A two-dimensional donor with Rashba coupling, in a Zeeman field

In effective atomic units, H = ½p² + 1.5(σ_xp_y − σ_yp_x) − 2σ_z − 1/r, with Pauli matrices σ. Enclose E, the second level with J_z = L_z + σ_z/2 = 1/2, in the 2D continuum.

Bounds, including intermediate ones, are rounded outwards (lower ones down, upper ones up), and each ε up to which W ≥ 0 is proved is rounded down. Gaps and percentages come from the printed numbers.

Without the attraction, H₀ has the lowest band ½p² − √((1.5p_y)² + (1.5p_x)² + 2²). At its minimum the spin makes an angle with the field whose cosine is 8/9, and the energy is E₀ = −1.5²/2 − 2²/4.5 = −145/72.

Giving 0.175p² to the attraction puts its second level in this sector, n = 3/2, at −(2/9)/0.35. Then the band of H₀ − 0.175p² starts at −1.5²/1.3 − 0.65·2²/4.5 ≥ −2.3086. Together, E ≥ −2.9436.

To prove E ≥ ε, show that H − ε has at most one negative eigenvalue. For a share t of the kinetic energy, write H − ε = [t(p² + λ²)/2 − 1/r] + W. The bracket is diagonal in the Sturmians, which are Coulomb functions with the common exponent λ and ⟨1/r⟩ = 1. Its entries are tλn − 1, with n = radial nodes + |m| + ½, so only the first few are negative. If W ≥ 0, then W ≥ WP(PWP)⁻¹PW for any projector P (Aronszajn), and with P on a few Sturmians that leaves a finite matrix.

Now P takes all Sturmians with n ≤ N. The upper bound is Rayleigh–Ritz's in the same shells, with its own λ, and both are checked in interval arithmetic.
N | functions | λ | t | lower | upper | gap/binding | seconds, given λ
3/2 | 3 | 1.2 | 0.41 | −2.73 | −2.22 | 0.96 | 0.009
5/2 | 5 | 1.6 | 0.28 | −2.575 | −2.513 | 0.12 | 0.009
9/2 | 9 | 1.6 | 0.27 | −2.5442 | −2.5413 | 0.0055 | 0.009
13/2 | 13 | 1.6 | 0.27 | −2.543107 | −2.542998 | 2.1e-4 | 0.009
19/2 | 19 | 1.6 | 0.27 | −2.54307791 | −2.54307730 | 1.2e-6 | 0.009
27/2 | 27 | 1.6 | 0.27 | −2.54307760890 | −2.54307760865 | 4.7e-10 | 0.009
The binding energy obeys 0.52918871976 ≤ E₀ − E ≤ 0.52918872002, and relative gaps use its lower end. The earlier lower bound falls short of the best upper one by 76% (shared kinetic energy).

At N = 13/2 and λ = 1.6, a small t leaves more Sturmians with tλn < 1, and a large t makes W ≥ 0 fail sooner:
t | 1/(tλ) | W ≥ 0 is proved up to ε = | lower
0.03 | 20.8 | −2.0605 | none found
0.07 | 8.93 | −2.1260 | none found
0.1 | 6.25 | −2.1780 | −2.5448
0.27 | 2.31 | −2.5356 | −2.543107
0.54 | 1.16 | −3.5458 | −3.55

The best Ritz function's moments (uncertified) are ⟨1/r⟩ ≈ 0.778, ⟨r⟩ ≈ 1.66, ⟨σ_xp_y − σ_yp_x⟩ ≈ −0.653 and ⟨σ_z⟩ ≈ 0.832. The weights of abs(m) = 0 and 1 are 0.9160 and 0.0840.

Other levels, bounded the same way:
sector | level | lower | upper | level − E ≥ | ≤
J_z = −1/2 | 1 | −3.54876 | −3.54875 | −1.00569 | −1.00567
J_z = 3/2 | 1 | −2.74074 | −2.74073 | −0.19767 | −0.19765
J_z = −3/2 | 1 | −2.49105 | −2.49104 | 0.05202 | 0.05204
J_z = 1/2 | 1 | −5.08134 | −5.08131 | −2.53827 | −2.53823

Varying the Zeeman field:
Zeeman field | E₀ | binding at least | at most
0 | −1.125 | 0.38684 | 0.38685
1 | −97/72 | 0.47615 | 0.47616
2 | −145/72 | 0.52918 | 0.52919
4 | −4 | 0.37122 | 0.37123
8 | −8 | 0.29074 | 0.29076
So the binding energy isn't monotonic in it.